A correlation in the three-state Potts ferromagnet on the martini lattice

The infinite martini lattice has sites A, B, C and D in each cell (x,y). The bonds are A–B, A–C, A–D(0,−1), B–C, B–D(−1,0), C–D and their translates, where a bare letter means cell 0. Each site has one of the colours a, b, c, and δᵢⱼ is 1 for equal colours and 0 otherwise. The Boltzmann weight has a factor (5/2)^δᵢⱼ for each bond. Bound ⟨δᵢⱼ⟩ on sites A and B, averaged over the lattice's symmetries, in any periodic Gibbs state.

Bounds are rounded outwards (lower ones down, upper ones up), and the gaps between them come from the printed numbers.

Averaging over lattice symmetries and permuting the colours keeps a state Gibbs. In a Gibbs state any finite set of free sites has Boltzmann probabilities given its boundary (the Dobrushin–Lanford–Ruelle equations), but the boundary's distribution is unknown. So any quantity's average lies between its least and greatest conditional mean, and terms that average to zero by symmetry may be added to it first. The tables give these conditional means, with one boundary state for each distinct row of means, and in each ⟨X⟩ is the wanted average.

Let site 0 = A be free, with the boundary 1 = B, 2 = C, 3 = D(0,−1). Take X = (δ₀₁ + δ₀₂)/2 and Y = δ₁₂. By symmetry ⟨X⟩ = ⟨Y⟩.
boundary | odds a:b:c | X | Y | X + (4/9)(X − Y) | X + (7/9)(X − Y)
aaa | 125:8:8 | 125/141 | 1 | 0.836 | 1013/1269
aab | 25:10:4 | 25/39 | 1 | 13/27 | 0.362
aba | 25:10:4 | 35/78 | 0 | 0.648 | 0.798
abc | 1:1:1 | 1/3 | 0 | 13/27 | 0.593
X + (4/9)(X − Y) is least at aab and abc, so ⟨X⟩ ≥ 13/27. X + (7/9)(X − Y) is greatest at aaa, so ⟨X⟩ ≤ 1013/1269.

Let sites 0 = A and 1 = B be free, with the boundary 2 = C, 3 = D(0,−1), 4 = D(−1,0). Take X = δ₀₁ and Y = (δ₀₂ + δ₁₂)/2. By symmetry ⟨X⟩ = ⟨Y⟩.
boundary | X | Y | X + (3/5)(X − Y) | X + (5/6)(X − Y)
aaa | 365/461 | 1175/1383 | 0.757 | 3085/4149
aab | 85/139 | 280/417 | 0.576 | 0.562
abb | 3/5 | 13/30 | 0.700 | 0.739
abc | 25/47 | 65/141 | 27/47 | 0.591
X + (3/5)(X − Y) is least at abc, so ⟨X⟩ ≥ 27/47. X + (5/6)(X − Y) is greatest at aaa, so ⟨X⟩ ≤ 3085/4149.

Let sites 0 = D(−1,0), 1 = A and 2 = B be free, with the boundary 3 = A(−1,1), 4 = C(−1,0), 5 = C, 6 = D(0,−1). Take X = δ₁₂, Y = δ₁₅, V = δ₀₃ and W = δ₁₆. By symmetry ⟨X⟩ = ⟨Y⟩ and ⟨V⟩ = ⟨W⟩.
boundary | X | Y | V | W | X + (3/16)(X − Y) + (1/13)(V − W) | X + (41/42)(X − Y) − (4/23)(V − W)
aaaa | 0.7626 | 0.8382 | 0.8382 | 0.8382 | 0.748 | 0.6888
aaab | 0.6034 | 0.5422 | 0.8175 | 0.3270 | 0.653 | 0.578
aaba | 85/143 | 0.457 | 625/858 | 0.405 | 0.645 | 0.672
aabb | 0.6451 | 0.7924 | 0.7016 | 0.7924 | 0.610 | 0.517
aabc | 305/551 | 785/1653 | 1175/1653 | 590/1653 | 2625/4408 | 0.569
abaa | 0.709 | 0.817 | 0.542 | 0.817 | 0.668 | 0.651
abab | 275/461 | 0.5025 | 0.5025 | 0.3615 | 0.625 | 0.664
abac | 53/91 | 139/273 | 139/273 | 94/273 | 0.609 | 0.625
abba | 275/461 | 0.503 | 0.362 | 0.362 | 0.614 | 0.688
abbb | 0.70924 | 0.81745 | 0.32698 | 0.81745 | 0.651 | 0.68891
abbc | 53/91 | 139/273 | 94/273 | 94/273 | 0.596 | 0.654
abca | 15/26 | 295/624 | 125/312 | 235/624 | 0.598 | 0.674
abcb | 15/26 | 295/624 | 235/624 | 235/624 | 0.596 | 0.679
abcc | 405/617 | 0.797 | 0.375 | 0.797 | 0.598 | 0.593
X + (3/16)(X − Y) + (1/13)(V − W) is least at aabc, so ⟨X⟩ ≥ 2625/4408. X + (41/42)(X − Y) − (4/23)(V − W) is greatest at abbb, so ⟨X⟩ ≤ 0.6890.

Using every such identity gives a linear program for the boundary states' probabilities. Each row below adds one set of free sites, which replaces any that it contains. Gaps are relative to |⟨δᵢⱼ⟩ − 1/3|, the distance from random states, which is 0.303 at the last row's midpoint.
region added | unknowns | ⟨δᵢⱼ⟩ ≥ | ⟨δᵢⱼ⟩ ≤ | gap | time
each single site | 7 | 0.502 | 0.799 | 98% | 0.01 s
A, B | 7 | 0.575 | 0.743 | 55% | <0.01 s
D(0,−1), A | 14 | 0.575 | 0.743 | 55% | 0.02 s
A, B, C | 13 | 0.575 | 0.743 | 55% | 0.02 s
D(−1,0), A, B | 17 | 0.603 | 0.680 | 25% | 0.03 s
D(−1,0), A, B, C | 10 | 0.609 | 0.680 | 23% | 0.01 s
D(0,−1), D(−1,0), A, B, C | 25 | 0.619 | 0.662 | 14% | 0.06 s
D(0,−1), A(1,−1), B(1,−1), A, B, C | 66 | 0.625 | 0.647 | 7.3% | 0.7 s
D(0,−1), A(1,−1), B(1,−1), C(1,−1), A, B, C | 50 | 0.625 | 0.647 | 7.3% | 1 s

In row 7, the range is [0.603, 0.693] from one region and its own symmetries alone, the same with identities between single sites and [0.619, 0.662] with those between pairs. The largest shifts, in total variation, that each neighbour alone can cause in a site's distribution sum to as much as 3×5/13 ≈ 1.15, so Dobrushin's criterion does not apply. With the weight (5/2)^(δᵢⱼ) changed to w^(δᵢⱼ), row 7 gives [0.407, 0.408] at w = 4/3, [0.477, 0.482] at w = 5/3, [0.760, 0.885] at w = 4 and [0.844, 0.971] at w = 6.